Weighted clusters for a Kitaev–Γ-type model on a three-coordinated hexagonal net, K = (1, 1), Γ = 0.2

Spins 1/2 with Pauli matrices σ = (X, Y, Z) sit on an infinite three-coordinated hexagonal net. Its 3D cell has twelve sites (A1 to A12), and A5(−1,−1,0) is A5 shifted by (−1,−1,0) cells. Each cell's 18 bonds form two symmetry classes:
class 1, K₁ = 1: x-bonds A1–A5(−1,−1,0), A2–A6(0,−1,0), A3–A4, A7–A12, A8–A10, A9–A11 (making dimers)
class 2, K₂ = 1: y-bonds A1–A2, A3–A7, A4–A5, A6–A10, A8–A9, A11–A12(−1,0,1); z-bonds A1–A3, A2–A8, A4–A12(0,1,0), A5–A6, A7–A9(0,0,−1), A10–A11(1,1,0) (making chains)
H = Σ K σᵞᵢσᵞⱼ + Γ Σ (σᵅᵢσᵝⱼ + σᵝᵢσᵅⱼ) counts each bond once, with Γ = 0.2. Here γ is the bond's own axis, and α and β are the other two. Bound the ground-state energy per site, e.

Bounds are rounded outwards (lower ones down, upper ones up), and a tiny safety margin can shift even round values. Gaps and percentages come from the printed numbers.

Let k₁, k₂ be the means of ⟨σᵞσᵞ⟩ over each class and g₁, g₂ those of ⟨σᵅσᵝ + σᵝσᵅ⟩ over each class. Then e = 0.5 k₁ + k₂ + 0.1 g₁ + 0.2 g₂. A symmetry that permutes the bonds' axes permutes X, Y and Z with them, by a rotation that includes time reversal if the permutation is odd. One bond is diagonal in Bell states, with levels −1, −1, 0.6, 1.4. Term by term, e ≥ −(3/2) × 1 = −1.5000.

Any state bounds e from above. These repeat a unit along the given cell vectors, perhaps with commuting or disjoint gates on top, so that interval arithmetic can evaluate them on the infinite lattice.
optimized unit | repeated by | e ≤
twelve unentangled spins | (1,0,0) (0,1,0) (0,0,1) | −0.7 + 10⁻⁶
twelve spins with 18 commuting gates exp(−iθSᶻSᶻ), one a bond, in local axes | (1,0,0) (0,1,0) (0,0,1) | −0.8250
two 12-site clusters | (1,1,−1) (1,0,0) (0,1,1) | −0.7934
one 12-site cluster joined by three 4-site gates | (1,0,0) (0,1,0) (0,0,1) | −0.8320

For Anderson's cluster bound, spread one cell's total couplings, 6 for k₁, 12 for k₂, 1.2 for g₁ and 2.4 for g₂, over the matching terms in a cluster, to make an operator W. Averaged over its symmetry copies, ⟨W⟩ = 12e in the ground state, so e ≥ λ/12 for its lowest eigenvalue λ. The weights can be tuned, and other terms added with weights that cancel over equivalent places, since neither changes that average. These are four of 26 clusters tried with tuned weights, each the best trade-off of bound and simplicity in its size range, except III, picked as a weaker contrast:
I, a class-2 bond with its four neighbours: A1, A2, A3, A8, A6(0,−1,0), A5(−1,−1,0)
II, A1 with its three neighbours and four further sites: A1, A5(−1,−1,0), A2, A3, A7, A8, A4, A6(0,−1,0)
III, an octagon: A1, A2, A8, A10, A6, A5, A4, A3
IV, A1 with its three neighbours and six further sites: A1, A5(−1,−1,0), A2, A3, A7, A8, A4, A6(0,−1,0), A4(−1,−1,0), A6(−1,−1,0)

The table has certified lower bounds on e, with the number of free weights in brackets. The gap is from a row's best bound to the best trial state's energy, relative to that energy's magnitude, 0.8320.
cluster | sites | bonds by class | equal weights | tuned weights | added pair terms | gap | seconds
I | 6 | 2+3 | −0.9720 | −0.9219 (2) | −0.9041 (27) | 8.7% | 0.2
II | 8 | 3+4 | −0.9656 | −0.9067 (4) | −0.8922 (69) | 7.2% | 4
III | 8 | 2+6 | −1.0686 | −1.0333 (2) | −1.0003 (15) | 20% | 0.5
IV | 10 | 3+6 | −0.9246 | −0.8882 (6) | not run | 6.8% | 5
On IV, tuned weights close 39% of the gap from −0.9246. The 6 sites of I beat the 8 of III by 0.0962.

Number the sites of IV from 1 to 10. Each row's terms share its weight evenly.
for | terms | equal weight | mean in a ground state of that W | tuned weight
k₁ | 1–2 | 2 | −0.392 | 3.45
k₁ | 3–8, 4–7 | 4 | −0.637 | 2.55
k₂ | 1–3, 1–4 | 4 | −0.400 | 6.91
k₂ | 2–9, 2–10 | 4 | −0.634 | 2.54
k₂ | 3–6, 4–5 | 4 | −0.627 | 2.55
g₁ | 1–2 | 0.4 | −0.405 | 0.53
g₁ | 3–8, 4–7 | 0.8 | −0.263 | 0.67
g₂ | 1–3, 1–4 | 0.8 | −0.401 | 1.06
g₂ | 2–9, 2–10 | 0.8 | −0.264 | 0.67
g₂ | 3–6, 4–5 | 0.8 | −0.270 | 0.67
Equal weights let k₂ be −0.634 on 2–9 but −0.400 on the equivalent 1–3. Tuning gives these two terms the weights 1.3 and 3.5, and both means become −0.533 in a mixture of the tuned W's lowest states. With these rounded weights, interval Cholesky factorization proves W ≥ −10.6576, so e ≥ −0.8882.

So −0.8882 ≤ e ≤ −0.8320, which is 0.1320 to 0.1882 below the unentangled state's −0.7. Diagonalizing 12 sites with periods (1,0,0) (0,1,0) (0,0,1) gives an uncertified −0.8656.
uncertified mean | optimum of cluster IV | best trial state | difference × coefficient in e
k₁ | −0.5334 | −0.4728 | 0.0303
k₂ | −0.5333 | −0.4809 | 0.0524
g₁ | −0.2935 | −0.3873 | −0.0094
g₂ | −0.2935 | −0.3805 | −0.0174
The last column adds up to 0.0559, which differs from cluster IV's gap of 0.0562 owing to rounding.

Retuning cluster II, without added terms, at other values of Γ gives these bounds, beside its uncertified means:
Γ | e ≥ | k₁ | k₂ | g₁ | g₂
−0.4 | −1.0072 | −0.56 | −0.49 | 0.33 | 0.44
−0.2 | −0.9067 | −0.62 | −0.52 | 0.16 | 0.32
0 | −0.8505 | −0.62 | −0.54 | 0.02 | 0.01
0.4 | −1.0072 | −0.56 | −0.49 | −0.33 | −0.44
0.6 | −1.1451 | −0.49 | −0.44 | −0.47 | −0.53
1 | −1.5001 | −0.33 | −0.33 | −0.67 | −0.67
Used as a trial state at another Γ, the original ground state has energy e + (0.5 g₁ + g₂)(Γ − 0.2), which can't be below that row's bound. Since e ≤ −0.8320, Γ = 0.6 gives 0.5 g₁ + g₂ ≥ (−1.1451 + 0.8320)/0.4 ≥ −0.783 and Γ = 0 gives 0.5 g₁ + g₂ ≤ (−0.8505 + 0.8320)/(−0.2) ≤ 0.093.